Casimir bounds for Cu₉ as a 9-site fragment of the face-centred cubic lattice

All 9 sites are Cu²⁺ (s = 1/2). H = Σ J Sᵢ·Sⱼ over 12 bonds (model values, cm⁻¹):
J = 10 on 1–3, 1–5, 2–4, 2–6, 3–7, 4–8, 5–7, 5–9, 6–8, 6–9, 7–9, 8–9
Bound E₀, the lowest of its 512 energies, by splitting H into solvable pieces.

Bounds are rounded outwards (lower ones down, upper ones up). Gaps, the slack and its shares come from the printed numbers.

If H is a sum of pieces, E₀ is at least the sum of their lowest eigenvalues. S(A) sums the spins on the sites A, so S(A)² = Σ s(s+1) + 2Σ Sᵢ·Sⱼ. Two such spins of sizes a and b, coupled to c (written a ⊗ b → c), have S(A)·S(B) = [c(c+1) − a(a+1) − b(b+1)]/2. Images are under the 8 symmetries generated by (2 4)(6 8) and (1 2)(3 4)(5 6)(7 8).

Minimizing each bond, E₀ ≥ −12×10×(1/2)×(1/2 + 1) = −90. That would need S₉·S(5,6,7,8) = −4×0.75 = −3, below its minimum −1.5.

A star is a site with some of its neighbours. A linear program shares the couplings among stars:
  5 S₉·S(5,6,7,8) ≥ −5×(1/2)×(2 + 1) = −7.5
  5 S₅·S(1,7,9) ≥ −5×(1/2)×(3/2 + 1) = −6.25; likewise S₆·S(2,8,9), S₇·S(3,5,9) and S₈·S(4,6,9)
  5 S₁·S(3,5) ≥ −5×(1/2)×(1 + 1) = −5; likewise S₂·S(4,6), S₃·S(1,7) and S₄·S(2,8)
Pairs in several pieces get their full J: 2×5 = 10 on 1–3, 1–5, 5–7, 5–9 (and pairs equivalent by symmetry). So E₀ ≥ −7.5 − 4×6.25 − 4×5 = −52.5. No weights do better: ⟨Sᵢ·Sⱼ⟩ = −0.75 on 1–3, 2–4; −0.25 on 1–5, 2–6, 3–7, 4–8; −0.625 on 5–7, 6–8; −0.375 on 5–9, 6–9, 7–9, 8–9 obeys all such inequalities at this energy. But it makes S(5,7,9)² = 2.25 + 2×(−0.625 − 2×0.375) = −0.5, below its minimum 0.75.

Adding triangles:
  5 S₁·S(3,5) ≥ −5×(1/2)×(1 + 1) = −5; likewise S₂·S(4,6), S₃·S(1,7) and S₄·S(2,8)
  5 S(5,7,9)² ≥ 5×(1/2)×(3/2) = 3.75; likewise S(6,8,9)²
  5 S₁·S₅ ≥ −5×(1/2)×(1/2 + 1) = −3.75; likewise S₂·S₆, S₃·S₇ and S₄·S₈
Pairs in several pieces get their full J: 2×5 = 10 on 1–3, 1–5 (and pairs equivalent by symmetry). Subtract the squares' s(s+1) terms, 30×0.75 = 22.5. So E₀ ≥ −4×5 + 2×3.75 − 4×3.75 − 22.5 = −50. Bicliques such as S(1,7)·S(3,5) gain nothing.

S(A)², S(B)² and S(A)·S(B) commute, so mixed pieces are solvable too, bonded or not:
  (10/3) S(1,3,5,7,9)² ≥ (10/3)×(1/2)×(3/2) = 5/2; likewise S(2,4,6,8,9)²
  (5/3) S₁·S(3,5) − (5/6) S(3,5)² is least at 1/2 ⊗ 1 → 1/2: (5/3)×(−1) − (5/6)×2 = −10/3 [4 images]
  −(20/3) S₁·S(7,9) + (5/3) S(7,9)² is least at 1/2 ⊗ 1 → 3/2: −(20/3)×(1/2) + (5/3)×2 = 0 [4 images]
  (5/6) S(1,5,7)² ≥ (5/6)×(1/2)×(3/2) = 5/8; likewise S(2,6,8)², S(3,5,7)² and S(4,6,8)²
Pairs in several pieces get their full J: 20/3 + 2×5/3 = 10 on 1–3, 1–5, 5–7; 20/3 + 5/3 − 5/3 − 20/3 = 0 on 1–7; 20/3 − 20/3 = 0 on 1–9; 20/3 + 10/3 = 10 on 5–9 (and pairs equivalent by symmetry). Subtract the squares' s(s+1) terms, 50×(3/4) = 75/2. So E₀ ≥ 2×5/2 − 4×10/3 + 4×5/8 − 75/2 = −130/3.

Any state's mean energy bounds E₀ from above. A collinear state with 3, 4, 5, 6 down frustrates 7–9, 8–9 and gives −10×2.5 + 2×2.5 = −20. In a coupled state Sᵢ acts as gᵢS(A) (projection theorem), with g = 1 at first. Joining A to B adds the energy K times the product S(A)·S(B), where K = Σ J gᵢgⱼ over the bonds between them:
  Align S(1,7) to 1: g = 1/2.
  Align S(2,8) to 1: g = 1/2.
  Align S(3,5) to 1: g = 1/2.
  Align S(4,6) to 1: g = 1/2.
  S(1,7) with S(3,5), 1 ⊗ 1 → 0: product (0 − 2 − 2)/2 = −2, K = 4×10×(1/2)×(1/2) = 10, energy −20.
  S(2,8) with S(4,6), 1 ⊗ 1 → 0: product (0 − 2 − 2)/2 = −2, K = 4×10×(1/2)×(1/2) = 10, energy −20.
So E₀ ≤ −2×20 = −40, with S = 1/2 carried by S₉.

method | certified E₀ | relative gap to −41.699
12 bonds | ≥ −90.000 | 116%
+ 31 stars | ≥ −52.500 | 26%
+ 2 triangles | ≥ −50.000 | 20%
+ 2 bicliques | ≥ −50.000 | 20%
14 pieces as above | ≥ −43.334 | 3.9%
SDP, ⟨O†O⟩ ≥ 0 for O linear in the spins (9 moments, <0.1 s) | ≥ −65.565 | 57%
SDP, O quadratic (73 moments, 0.1 s) | ≥ −41.897 | 0.47%
collinear | ≤ −20.000 | 52%
coupled | ≤ −40.000 | 4.1%
diagonalization (blocks ≤ 48, <0.1 s) | −41.700 to −41.699 | 0

Uncertified ⟨Sᵢ·Sⱼ⟩, averaged over images, in the ground state (coupled state in brackets): −0.404 (−0.500) on 1–3, −0.540 (−0.500) on 1–5, −0.404 (−0.500) on 5–7, −0.099 (0.000) on 5–9. The last split's slack, −41.699 + 43.334 = 1.635, divides among its pieces by how far their means in that state (from unrounded correlations) exceed their minima:
piece | mean | minimum | share with images
−(20/3) S₁·S(7,9) + (5/3) S(7,9)² | 0.219 | 0 | 54%
(5/3) S₁·S(3,5) − (5/6) S(3,5)² | −3.189 | −10/3 | 35%
(5/6) S(1,5,7)² | 0.668 | 0.625 | 11%
(10/3) S(1,3,5,7,9)² | 2.5040 | 2.5 | <0.5%

Diagonalization finds S = 1/2 for the ground state. It puts other total spins, led by 3/2, above −30.461, so at least 11.238 cm⁻¹ higher.